XY chain of four spins with a staggered mode

With Pauli matrices X, Y, Z, and no cut-off on the quanta, whose energy is the unit,
H = h + a†a + gV(a + a†), g = 0.6,
h = 0.5(X₁X₂ + Y₁Y₂ + X₂X₃ + Y₂Y₃ + X₃X₄ + Y₃Y₄),
V = Z₁ − Z₂ + Z₃ − Z₄.
Enclose the lowest energy E.

Bounds are rounded outwards (lower ones down, upper ones up). Gaps come from the printed numbers.

h has the lowest level −2.236. With |A|² = A†A, dropping |a + gV|² leaves h − 0.36V² ≥ −6.527, where
V² = 4 − 2(Z₁Z₂ − Z₁Z₃ + Z₁Z₄ + Z₂Z₃ − Z₂Z₄ + Z₃Z₄).
The bound ignores the commutators
C = [h, V] = 2i(X₁Y₂ − Y₁X₂ − X₂Y₃ + Y₂X₃ + X₃Y₄ − Y₃X₄),
D = [V, C] = −8(X₁X₂ + Y₁Y₂ + X₂X₃ + Y₂Y₃ + X₃X₄ + Y₃Y₄),
C†C = 24 − 8(Z₁Z₂ − X₁X₃ − Y₁Y₃ + Z₂Z₃ − X₂X₄ − Y₂Y₄ + Z₃Z₄) + 8(X₁Y₂X₃Y₄ − X₁Y₂Y₃X₄ − Y₁X₂X₃Y₄ + Y₁X₂Y₃X₄).

Eigenstates have ⟨[H, Va]⟩ = ⟨(C − V)a − gV²⟩ = 0. Adding cg times this and its adjoint turns the square into |a + g(1 − c)V − gcC|², and leaves h − g²[(1 + c²)V² − c(1 − c)D + c²C†C]. Its lowest level, a lower bound on E for any c, is at least −6.321 at c = 0.03, −6.219 at 0.05, −6.144 at 0.1, −6.549 at 0.15 and −7.144 at 0.2 (near the best of eleven values tried, 10 ms in all). For c = 0.1 the operator is
h − 0.3636V² + 0.0324D − 0.0036C†C = −1.5408 + 0.2408(X₁X₂ + Y₁Y₂ + X₂X₃ + Y₂Y₃ + X₃X₄ + Y₃Y₄) + 0.756(Z₁Z₂ + Z₂Z₃ + Z₃Z₄) − 0.0288(X₁X₃ + Y₁Y₃ + X₂X₄ + Y₂Y₄) − 0.7272(Z₁Z₃ − Z₁Z₄ + Z₂Z₄) − 0.0288(X₁Y₂X₃Y₄ − X₁Y₂Y₃X₄ − Y₁X₂X₃Y₄ + Y₁X₂Y₃X₄).

The adiabatic bound works with the coordinate q = (a + a†)/2 instead. The zero-point energy of an oscillator of frequency κ gives a†a ≥ (1 − κ²)q² − (1 − κ)/2, and what is left can be minimized at each q. The lowest level of h + 1.2qV is concave in q, so it lies above its chords, and its slope is at most 4.8 in size. At q = 0, ±0.4, …, ±2.8 it is at least −2.237, −3.024, −4.528, −6.249, −8.057, −9.906, −11.777, −13.661. With κ = 0.05 the worst piece is −0.551 − 4.6775q + 0.9975q² − 0.475, at q ≈ 2.345, so E ≥ −6.510. A finer and wider grid gives −6.508 at κ = 0.05, and a coherent state at q = 2.3 gives E ≤ −6.016.

Ritz gives −3.103 with 1 quantum, −3.821 with 2, −4.895 with 4, −5.810 with 8 and −6.02968 with 16. From below, E ≥ x if every 16×16 pivot Fₙ = h + n − x − (n + 1)g²VFₙ₊₁⁻¹V is positive, where a completed square shows Fₙ ≥ n/2 for large n. With that and Ritz at 43 quanta, E is in [−6.0302272, −6.0302271] (80 ms). Relative to the shift from h's level (≈ 3.79) the gaps are 13% (square), 3.0% (commutator) and 13% (adiabatic).

uncertified means | h | V² | D | C†C
lowest level at c = 0 | −1.37 | 14.32 | 21.94 | 22.72
at c = 0.1 | −0.16 | 15.90 | 2.52 | 79.60
Ritz state, with ⟨a†a⟩ ≈ 5.5 | −0.54 | 15.59 | 8.58 | 48.00

As g varies, with the lower bounds on the left:
g | square | commutator (c) | adiabatic (κ) | E | coherent state
0.15 | −2.424 | −2.344 (0.2) | −2.344 (0.8) | [−2.303, −2.302] | −2.236
0.3 | −3.070 | −2.756 (0.2) | −2.806 (0.3) | [−2.596, −2.595] | −2.383
0.45 | −4.382 | −3.877 (0.15) | −4.173 (0.1) | [−3.735, −3.734] | −3.693
0.6 | −6.527 | −6.144 (0.1) | −6.508 (0.05) | [−6.031, −6.030] | −6.016
0.9 | −13.335 | −13.132 (0.03) | −13.576 (0) | [−13.078, −13.077] | −13.068
1.2 | −23.256 | −23.124 (0.02) | −23.606 (0) | [−23.106, −23.105] | −23.103